Quantum bond vibrations in an acyclic C₁₁H₁₃⁺ skeleton

In a Su–Schrieffer–Heeger model without Coulomb terms, 10 π electrons in all, each of spin ½, move on 11 carbon atoms, bonded along 1–2–3–4–5–6–7–8, 4–11, 5–10, 6–9. The one-electron matrix h has −t on each of the 10 bonds, and each t is the coordinate of its own untruncated oscillator, with the potential (t − 1)²/κ and the quantum ω. In units of an unstrained bond's hopping, κ = 0.5 and ω = 0.2. Enclose the ground energy E, counted from the free oscillators' zero-point energy.

Bounds are rounded outwards (lower ones down, upper ones up), and both terms of a bond's energy are rounded so as to lower it. The tables' gaps come from the printed numbers.

At t = 1, det(x + h) = x(x¹⁰ − 10x⁸ + 33x⁶ − 43x⁴ + 21x² − 3). The occupied Hückel levels are −2.198, −1.684, −1.217, −0.781, −0.492, which before rounding give −12.745. A Lewis structure that doubles 2–3, 4–11, 5–10, 6–9, 7–8, at t = 1.5, gives E ≤ −5·2.5 = −12.5.

At any geometry the electrons' energy is at least −tr|X| − μ, with X = h − μ, and tr|X| ≤ tr(A + XA⁻¹X)/2 for every matrix A > 0. That is quadratic in the t's, so H lies above a set of softened harmonic oscillators. For μ = 0 and a diagonal A, each atom adds −A/2. A bond gains −ct², with c the mean of 1/A on its two atoms, and its ground energy is −c/(1 − κc) + (ω/2)(√(1 − κc) − 1).
A = 1.9, as in McClelland's bound, gives E ≥ −11·0.95 − 10(0.7143 + 0.0142) = −17.735. Better, take A = 1.4 on the five atoms with one bond, 1.9 on the three atoms with two bonds and 2.3 on the three atoms with three bonds:
two bonds of type 1–2: c = 165/266, 1 − κc = 367/532, energy −0.8992 − 0.017
three bonds of type 1–3: c = 185/322, 1 − κc = 459/644, energy −0.8062 − 0.0156
one bond of type 2–2: c = 10/19, 1 − κc = 14/19, energy −0.7143 − 0.0142
two bonds of type 2–3: c = 210/437, 1 − κc = 332/437, energy −0.6326 − 0.0129
two bonds of type 3–3: c = 10/23, 1 − κc = 18/23, energy −0.5556 − 0.0116
So E ≥ −(5·1.4 + 3·1.9 + 3·2.3)/2 − 2·0.9162 − 3·0.8218 − 1·0.7285 − 2·0.6455 − 2·0.5672 = −17.2517.

From above, relaxing the bonds to t = 1 + κp, with p the bond order, moves the levels to −2.79, −2.22, −1.68, −1.16, −0.80, at an elastic cost of 2.288. From the unrounded levels, that determinant gives E ≤ −15.001, and mixing in states with one phonon and one electron–hole pair gives E ≤ −15.044 (10 ms). The unrounded levels' HOMO–LUMO gap goes from 0.492 to 0.796. The tables give upper minus lower bound relative to the upper bound's gain over Hückel, here 2.299. The choice A = |X|, with μ at the Fermi level, makes the inequality exact at one geometry. At the relaxed one its diagonal is 1.25, 1.85, 1.55, 2.09, 2.03, 2.06, 1.78, 1.37, 1.25, 1.27, 1.18. The first two rows are worked above, and each later bound is a separate certificate with a full matrix A.
A | E ≥ | gap
a number | −17.735 | 117%
by number of bonds | −17.2517 | 96%
|X| with every t ≈ 1.32 | −15.589 | 24%
|X| at the relaxed geometry | −15.256 | 9.2%
optimized (10 ms) | −15.246 | 8.8%

At the relaxed geometry the comparison potential touches the true one and is convex, so for classical nuclei that geometry is the global minimum (to 10⁻⁶ in energy). The optimized A leaves frequencies of 0.62, 0.64, 0.68, 0.72, 0.75, 0.80, 0.84, 0.85, 0.87, 0.88 times ω. Against the determinant it loses 0.245, 3.7% of that in the potential's minimum and 96.3% in zero-point energy, while the phonon admixture gains 0.043. Uncertified:
bonds | Hückel p | relaxed t | mean t in the lower bound
1–2 | 0.78 | 1.40 | 1.40
2–3 | 0.59 | 1.28 | 1.28
3–4 | 0.54 | 1.26 | 1.26
4–5 | 0.37 | 1.16 | 1.16
4–11 | 0.73 | 1.38 | 1.37
5–6 | 0.38 | 1.17 | 1.17
5–10 | 0.84 | 1.44 | 1.43
6–7 | 0.41 | 1.18 | 1.18
6–9 | 0.82 | 1.44 | 1.42
7–8 | 0.91 | 1.47 | 1.46

one change | range of relaxed t | E ≥, relaxed A | E ≥, optimized A | E ≤ | gap
ω = 0.03 | as above | −15.040 | −15.040 | −15.008 | 1.4%
ω = 0.3 | as above | −15.384 | −15.362 | −15.064 | 13%
ω = 0.5 | as above | −15.639 | −15.584 | −15.098 | 21%
ω = 1 | as above | −16.275 | −16.100 | −15.165 | 39%
κ = 0.1 | 1.04 to 1.09 | −13.251 | −13.250 | −13.201 | 11%
κ = 0.2 | 1.07 to 1.18 | −13.754 | −13.752 | −13.659 | 10%
κ = 0.3 | 1.10 to 1.28 | −14.256 | −14.251 | −14.120 | 9.5%
κ = 1.2 | 1.32 to 2.15 | unstable | −18.720 | −18.327 | 7.0%
κ = 1.5 | 1.38 to 2.44 | unstable | −20.217 | −19.752 | 6.6%